Weighted cluster bounds for the t–J model on a two-dimensional net with hexagons and four sites per cell at n = 1/2

Spin-½ electrons move on an infinite two-dimensional lattice with sites A, B, C and D in each cell, and the operators c are projected so that no site is doubly occupied. Each cell's bonds, with the far end's cell offset in brackets, are of four types:
  α: A–B, B–D(1,1)
  β: A–C, C–D
  γ: A–D(1,0)
  δ: C–C(0,1)
Coordination numbers are 3 for A and D, 2 for B, and 4 for C.

  H = Σ_bonds [−t T_ij + J(S_i·S_j − (1/4) n_i n_j)],

with T_ij = Σ_σ (c†_iσ c_jσ + h.c.), n_i = n_i↑ + n_i↓ and S_i the spin at i. Here t = 1 and J = 1. There are n = 1/2 electrons per site, or 2 per cell, and e is the ground-state energy per site. How well do clusters of 2 to 10 sites bound e from below?

Bounds are rounded outwards (lower ones down, upper ones up). Unless stated otherwise, gaps and percentages come from the printed numbers.

Single bonds. First write H as a sum of two-site operators h.
  α, 2 per cell (1 = A, 2 = B): h = −T_12 + S_1·S_2 − 0.25 n_1 n_2. With N = 0 to 2 electrons the lowest levels are 0, −1 and −1.
  β, 2 per cell (1 = A, 2 = C): the same h as α.
  γ, 1 per cell (1 = A, 2 = D): the same h as α.
  δ, 1 per cell (1 = C, 2 = C): the same h as α.
The minima add, so e ≥ [2 × (−1) + 2 × (−1) − 1 − 1]/4 = −1.5000.

Upper bounds come from trial states. Uncorrelated sites, filled at random, have energy −0.09375. A Fermi sea with one fixed spin direction on each site (a net spin of 0.25 per site) gives e ≤ −0.7775. Separate strips holding 11/12 of the bonds, in matrix-product states of bond dimension 120, give e ≤ −0.8570. A gap is the distance from a lower bound to −0.8570, relative to the energy −0.09375 + 0.8570 ≈ 0.7633 gained over the uncorrelated sites.

Anderson's clusters. Averaging a ground state over the lattice's symmetries keeps its energy and gives equivalent terms equal means. The equivalent sites are A ~ D. So if a cluster operator h has the same total coefficient, for each type of term, as one cell of H − μ Σ n_i, then 4e − 2μ = ⟨h⟩, which is at least the lowest level λ of h over all sectors of particle number and Sᶻ. Each bound has its own best μ, and a cluster's means refer to a mixture of the lowest states of h with the right density. Several clusters (I, II, …) may share h, and then their λ add. In equal sharing, each of them counts once for every symmetric copy that it has per cell. The table gives the lower bound on e when each total is shared equally, and when the shares are optimized. Sites are named by position, so B10 is site B of cell (1,0).
row | sites | shape | bonds | largest sector | equal weights | optimized | gap | seconds
(a) | A00 B00 D10; A00 C00 C01 | path; path | 1α 1γ; 1β 1δ | 6 | −1.3345 | −1.2997 | 58% | 0.1
(b) | A00 B00 C00 D10; A00 B00 C00 C01 | star; path | 1α 1β 1γ; 1α 1β 1δ | 12 | −1.2920 | −1.2681 | 54% | 0.2
(c) | A00 B00 C00 D10; A00 C00 D00 C01 | star; star | 1α 1β 1γ; 2β 1δ | 12 | −1.3020 | −1.2566 | 52% | 0.2
(d) | A00 B00 C10 D10 C11 | path | 1α 1β 1γ 1δ | 30 | −1.2469 | −1.2403 | 50% | 0.1
(e) | A00 B00 C00 C01 D10 | tree | 1α 1β 1γ 1δ | 30 | −1.2109 | −1.1753 | 42% | 0.1
(f) | A00 B00 C00 A01 C01 D11 | 6-ring | 2α 2β 1γ 1δ | 90 | −1.0754 | −1.0717 | 28% | 0.2
(g) | A00 B00 C00 C01 D10 D11 | tree | 2α 1β 1γ 1δ | 90 | −1.2025 | −1.1366 | 37% | 0.2
(h) | A00 B00 C00 A01 B01 C01 D11 | 6-ring, one dangling site | 3α 2β 1γ 1δ | 210 | −1.0753 | −1.0584 | 26% | 0.6
(i) | B00 A01 C10 A11 C11 D11 C12 | tree | 1α 2β 1γ 2δ | 210 | −1.1692 | −1.0983 | 32% | 0.5
(j) | A00 B00 C00 A01 B01 C01 D10 D11 | 6-ring, two dangling sites | 3α 2β 2γ 1δ | 560 | −1.1127 | −1.0532 | 26% | 1
(k) | A00 B00 A01 C10 A11 C11 D11 C12 | tree | 2α 2β 1γ 2δ | 560 | −1.1566 | −1.0814 | 29% | 1
(l) | A00 B00 C00 A01 C01 C10 D10 C11 D11 | two 6-rings | 2α 4β 2γ 2δ | 1680 | −1.0404 | −1.0336 | 23% | 2
(m) | A00 B00 C00 A01 B01 C01 D10 C11 D11 | 6-ring, three dangling sites | 3α 3β 2γ 1δ | 1680 | −1.1088 | −1.0444 | 25% | 3
(n) | A00 B00 C00 A01 B01 C01 C11 D11 C12 D12 | two 6-rings | 4α 4β 1γ 2δ | 4200 | −1.0458 | −1.0356 | 23% | 9
(o) | A00 B00 C00 A01 B01 C01 D10 C11 D11 D12 | 6-ring, four dangling sites | 4α 3β 2γ 1δ | 4200 | −1.1111 | −1.0430 | 24% | 27
With equal weights (i), (j), (k), (m), (n) and (o) each lose to some smaller cluster. Optimized, (l) with 9 sites beats every equal-weight row.

Number the sites as listed, from 1. Row (a) has bonds α 12, γ 13 in I and β 12, δ 23 in II. Its optimized weights, at μ = −1.47, round to
  h on I = −2 T_12 − T_13 + 2 S_1·S_2 + S_1·S_3 − 0.5 n_1 n_2 − 0.25 n_1 n_3 + 1.48 n_1 + 0.35 n_3 + 1.47 n_2.
  h on II = −2 T_12 − T_23 + 2 S_1·S_2 + S_2·S_3 − 0.5 n_1 n_2 − 0.25 n_2 n_3 + 1.11 n_1 + 0.87 n_2 + 0.6 n_3.
With 0, 1, 2, … electrons the lowest levels are about 0.00, −0.947, −0.951, 0.93 on I; 0.00, −1.308, −1.311, 0.21 on II. The proved minima give e ≥ [−0.9514 − 1.3109 − 1.47 × 2]/4 ≥ −1.3006. A separate certificate, not shown, has less rounded coefficients, and its own minima over all particle numbers give −1.2997.

Row (e) has bonds α 12, β 13, γ 15, δ 34. Its optimized weights, at μ = −0.86, round to
  h = −2 T_12 − 2 T_13 − T_15 − T_34 + 2 S_1·S_2 + 2 S_1·S_3 + S_1·S_5 + S_3·S_4 − 0.5 n_1 n_2 − 0.5 n_1 n_3 − 0.25 n_1 n_5 − 0.25 n_3 n_4 + 1.61 n_1 + 0.11 n_5 + 0.86 n_2 + 0.71 n_3 + 0.15 n_4.
The levels are about 0.00, −2.02, −2.979, −2.983, −2.49, −0.75. The proved minimum gives e ≥ [−2.9829 − 0.86 × 2]/4 ≥ −1.1758. A separate certificate with less rounded coefficients gives −1.1753.

Row (f) has bonds α 12 26, β 13 45, γ 46, δ 35. Its optimized weights, at μ = −0.68, round to
  h = −0.99 T_12 − 1.01 T_26 − 0.98 T_13 − 1.02 T_45 − T_46 − T_35 + 0.96 S_1·S_2 + 1.04 S_2·S_6 + 0.84 S_1·S_3 + 1.16 S_4·S_5 + S_4·S_6 + S_3·S_5 − 0.27 n_1 n_2 − 0.23 n_2 n_6 − 0.25 n_1 n_3 − 0.25 n_4 n_5 − 0.25 n_4 n_6 − 0.25 n_3 n_5 + 0.43 n_1 + 0.47 n_4 + 0.46 n_6 + 0.68 n_2 + 0.32 n_3 + 0.36 n_5.
The levels are about 0.00, −1.56, −2.78, −2.928, −2.928, −2.31, −1.59. The proved minimum gives e ≥ [−2.9278 − 0.68 × 2]/4 ≥ −1.0720. A separate certificate with less rounded coefficients gives −1.0717.

Row (l) has bonds α 12 29, β 13 45 67 89, γ 17 49, δ 35 68. In its certificate, at μ = −0.85, h is the sum over rows of the coefficient times the average of the operators.
operators | equal share | mean at equal shares (uncertified) | optimized coefficient, rounded
T_ij on β bonds, total −2:
  T_13, T_89 | 1/2 | 0.47 | −1.16
  T_45, T_67 | 1/2 | 0.58 | −0.84
S_i·S_j on β bonds, total 2:
  S_1·S_3, S_8·S_9 | 1/2 | −0.11 | 1.1
  S_4·S_5, S_6·S_7 | 1/2 | −0.06 | 0.9
n_i n_j on β bonds, total −0.5:
  n_1 n_3, n_8 n_9 | 1/2 | 0.28 | −0.16
  n_4 n_5, n_6 n_7 | 1/2 | 0.17 | −0.34
n_i on A and D, total 1.7:
  n_1, n_9 | 1/2 | 0.56 | 1.09
  n_4, n_7 | 1/2 | 0.43 | 0.61
n_i on C, total 0.85:
  n_3, n_8 | 1/2 | 0.58 | 0.35
  n_5, n_6 | 1/2 | 0.58 | 0.5
The terms that leave no choice add −2(T_12 + T_29)/2 − (T_17 + T_49)/2 − (T_35 + T_68)/2 + 2(S_1·S_2 + S_2·S_9)/2 − 0.5(n_1 n_2 + n_2 n_9)/2 + (S_1·S_7 + S_4·S_9)/2 − 0.25(n_1 n_7 + n_4 n_9)/2 + (S_3·S_5 + S_6·S_8)/2 − 0.25(n_3 n_5 + n_6 n_8)/2 + 0.85 n_2.
The levels are about 0.00, −1.08, −1.89, −2.26, −2.433, −2.434, −2.34, −2.03, −1.50, −0.63. The proved minimum gives e ≥ [−2.4343 − 0.85 × 2]/4 ≥ −1.0336. Equal weights let ⟨n_1⟩ exceed ⟨n_4⟩ by 0.13, and the optimum brings both to about 0.51.

Reweighting (l) gains 0.0068, or 3.7% of its gap at equal weights. By the unrounded bounds of separate runs, reweighting only n_i gives 58% of that gain, only n_i n_j gives 38%, only T_ij gives 33% and only S_i·S_j gives 1%. Reweighting all but n_i gives 54%, all but n_i n_j gives over 99%, all but T_ij gives 90% and all but S_i·S_j gives 96%.

The gap 0.1766 of (l) splits among the terms of H by the difference of their uncertified means:
term | coefficient per site | mean in the bound | in the best trial state | part of the gap
T_ij on α bonds | −0.5 | 0.589 | 0.560 | 0.015
T_ij on β bonds | −0.5 | 0.524 | 0.380 | 0.072
T_ij on δ bonds | −0.25 | 0.618 | 0.357 | 0.065
n_i n_j on α bonds | −0.125 | 0.131 | 0.154 | −0.003
S_i·S_j on β bonds | 0.5 | −0.092 | −0.065 | 0.014
S_i·S_j on γ bonds | 0.25 | −0.055 | −0.101 | −0.012
S_i·S_j on δ bonds | 0.25 | −0.142 | −0.038 | 0.026
Five smaller terms, not listed, make up −0.0004.

Result: −1.0336 ≤ e ≤ −0.8570, a gap of 23%. The lower bound comes from row (l), as worked above. The best mean-field energy found, −0.7775, is too high by 0.0795 to 0.2561.